Quantum Max Cut on a triangulated polyhedron with 10 vertices, with weights

On 10 qubits, hᵢⱼ = (1 − SWAPᵢⱼ)/2 projects on a singlet. Bound the top eigenvalue λ of Σ w hᵢⱼ over the 24 edges:
w = 3 on 2–8, 4–5, 4–6, 7–8, 8–9
w = 2 on 1–5, 3–4, 5–7, 6–7, 6–10
w = 1 on 1–2, 1–7, 1–8, 2–3, 2–4, 2–5, 3–8, 3–9, 4–9, 5–6, 6–9, 7–10, 8–10, 9–10

Bounds are rounded outwards (lower ones down, upper ones up). Percentages come from the printed bounds, and the share of λ that the matching achieves is rounded down.

Any state's score bounds λ from below. A maximum cut, {1,2,4,7,9,10} | {3,5,6,8}, misses 1–2, 1–7, 2–4, 3–8, 4–9, 5–6, 7–10, 9–10, and scores 31/2 as a product state. Singlets on the matching 1–2, 3–9, 4–5, 6–10, 7–8 leave 1/4 on the other edges, and score 10 + 29/4 = 17.25.

From above, a star of d edges has Σh ≤ (d+1)/2, so the positive parts of 2⟨h⟩ − 1 form a fractional matching. Its dual, yᵢ + yⱼ ≥ w with y = 5/2 on {8}, 3/2 on {4,5,6} and 1/2 on {1,2,3,7,9,10}, gives λ ≤ (39 + 10)/2 = 24.5.

Squares of Hermitian operators are nonnegative, and expand by h² = h and {hᵢⱼ, hᵢₖ} = (hᵢⱼ + hᵢₖ − hⱼₖ)/2. Images are under (1 10)(2 9)(5 6).
  (4 − 2(h₂,₃ + h₃,₄ + h₃,₉) − h₃,₈)² = 16 − 7(h₂,₃ + h₃,₄ + h₃,₉) − 4h₃,₈ − 2(h₂,₄ + h₂,₉ + h₄,₉) − (h₂,₈ + h₄,₈ + h₈,₉), weight 10
  (10 − 2(h₂,₄ + h₄,₉) − 4h₃,₄ − 5(h₄,₅ + h₄,₆))² = 100 − 20(h₂,₄ + h₄,₉) − 36h₃,₄ − 42.5(h₄,₅ + h₄,₆) − 4(h₂,₃ + h₃,₉) − 5(h₂,₅ + h₂,₆ + h₅,₉ + h₆,₉) − 2h₂,₉ − 10(h₃,₅ + h₃,₆) − 12.5h₅,₆, weight 4
  (6 − 3(h₁,₅ + h₄,₅ + h₅,₇) − h₂,₅)² = 36 − 16.5(h₁,₅ + h₄,₅ + h₅,₇) − 6.5h₂,₅ − 1.5(h₁,₂ + h₂,₄ + h₂,₇) − 4.5(h₁,₄ + h₁,₇ + h₄,₇), weight 6, 2 images
  (2 − (h₅,₇ + h₆,₇ + h₇,₈))² = 4 − 2(h₅,₇ + h₆,₇ + h₇,₈) − 0.5(h₅,₆ + h₅,₈ + h₆,₈), weight 23
  (2 − (h₂,₈ + h₇,₈ + h₈,₉))² = 4 − 2(h₂,₈ + h₇,₈ + h₈,₉) − 0.5(h₂,₇ + h₂,₉ + h₇,₉), weight 17
  (9 − (h₁,₈ + h₃,₈ + h₈,₁₀) − 4(h₂,₈ + h₇,₈ + h₈,₉))² ≤ 81 − 10(h₁,₈ + h₃,₈ + h₈,₁₀) − 34(h₂,₈ + h₇,₈ + h₈,₉) − 2(h₁,₂ + h₁,₇ + h₂,₃ + h₃,₉ + h₇,₁₀ + h₉,₁₀) (non-edges dropped), weight 7
  (3 − 2(h₁,₂ + h₁,₅ + h₂,₅))² = 9 − 6(h₁,₂ + h₁,₅ + h₂,₅), weight 8, 2 images
  (3 − 2(h₁,₂ + h₁,₈ + h₂,₈))² = 9 − 6(h₁,₂ + h₁,₈ + h₂,₈), weight 6, 2 images
  (3 − 2(h₁,₅ + h₁,₇ + h₅,₇))² = 9 − 6(h₁,₅ + h₁,₇ + h₅,₇), weight 11, 2 images
  (3 − 2(h₄,₅ + h₄,₆ + h₅,₆))² = 9 − 6(h₄,₅ + h₄,₆ + h₅,₆), weight 8
The weighted sum is ≥ 0, with constant 10×16 + 4×100 + 2×6×36 + 23×4 + 17×4 + 7×81 + 2×8×9 + 2×6×9 + 2×11×9 + 8×9 = 2241. Dropping non-edges, each coefficient of −h should reach 106w:
  1–2, 9–10: 6×1.5 + 7×2 + 8×6 + 6×6 = 107
  1–5, 6–10: 6×16.5 + 8×6 + 11×6 = 213
  1–7, 7–10: 6×4.5 + 7×2 + 11×6 = 107
  1–8, 8–10: 7×10 + 6×6 = 106
  2–3, 3–9: 10×7 + 4×4 + 7×2 = 100, short by 6 each
  2–4, 4–9: 10×2 + 4×20 + 6×1.5 = 109
  2–5, 6–9: 4×5 + 6×6.5 + 8×6 = 107
  2–8, 8–9: 10×1 + 17×2 + 7×34 + 6×6 = 318
  3–4: 10×7 + 4×36 = 214
  3–8: 10×4 + 7×10 = 110
  4–5, 4–6: 4×42.5 + 6×16.5 + 8×6 = 317, short by 1 each
  5–6: 4×12.5 + 23×0.5 + 8×6 = 109.5
  5–7, 6–7: 6×16.5 + 23×2 + 11×6 = 211, short by 1 each
  7–8: 23×2 + 17×2 + 7×34 = 318
Since h ≤ 1, λ ≤ (2241 + 16)/106 < 21.2925.

Diagonalization certifies 19.53198 ≤ λ ≤ 19.53199. Measured from the lower end, the stars are 25% off and these squares 9.0%. At level k of a hierarchy, a semidefinite program finds the best sum of squares of degree-k polynomials in Paulis or swaps:
  Pauli level 1 (27 moments): λ ≤ 27.0358, 38% off
  swap level 1 (357 moments, 0.1 s): λ ≤ 20.0626, 2.7% off
  Pauli level 2 (357 moments, 0.2 s): λ ≤ 19.8349, 1.6% off
  swap level 1 plus products of two edges (2131 moments, 14 s): λ ≤ 19.53199, <0.001% off

Uncertified ⟨h⟩ at swap level 1 (in brackets, the top eigenstate), for one edge of each symmetry class: 0.45 (0.06) on 1–2, 0.61 (0.66) on 1–5, 0.25 (0.05) on 1–7, 0.25 (0.42) on 1–8, 0.64 (0.63) on 2–3, 0.19 (0.07) on 2–4, 0.35 (0.48) on 2–5, 0.65 (0.68) on 2–8, 0.56 (0.64) on 3–4, 0.06 (0.04) on 3–8, 0.66 (0.63) on 4–5, 0.10 (0.07) on 5–6, 0.58 (0.60) on 5–7, 0.64 (0.61) on 7–8. The relaxation puts 12.072 on the 36 pairs within {1…9}, where a total spin ≥ 1/2 allows (9 − 1)(9 + 3)/8 = 12. That constraint with its symmetry images gives 20.0516, closing 2% of the gap.

Total spin 5 scores 0. For each lower total spin S, the top eigenvalue, and its bound from swap level 1 with ⟨hS²⟩ = S(S+1)⟨h⟩ imposed:
  S = 4, irrep [9,1], dimension 10 − 1 = 9: 7.942; bound 7.942
  S = 3, irrep [8,2], dimension 45 − 10 = 35: 14.594; bound 14.680
  S = 2, irrep [7,3], dimension 120 − 45 = 75: 18.038; bound 18.303
  S = 1, irrep [6,4], dimension 210 − 120 = 90: 19.532; bound 19.806
  S = 0, irrep [5,5], dimension 252 − 210 = 42: 19.488; bound 19.946
Only S = 0 and 1 have bounds reaching λ.

By the printed squares alone, the matching achieves 17.25/21.2925 ≥ 81.0% of λ.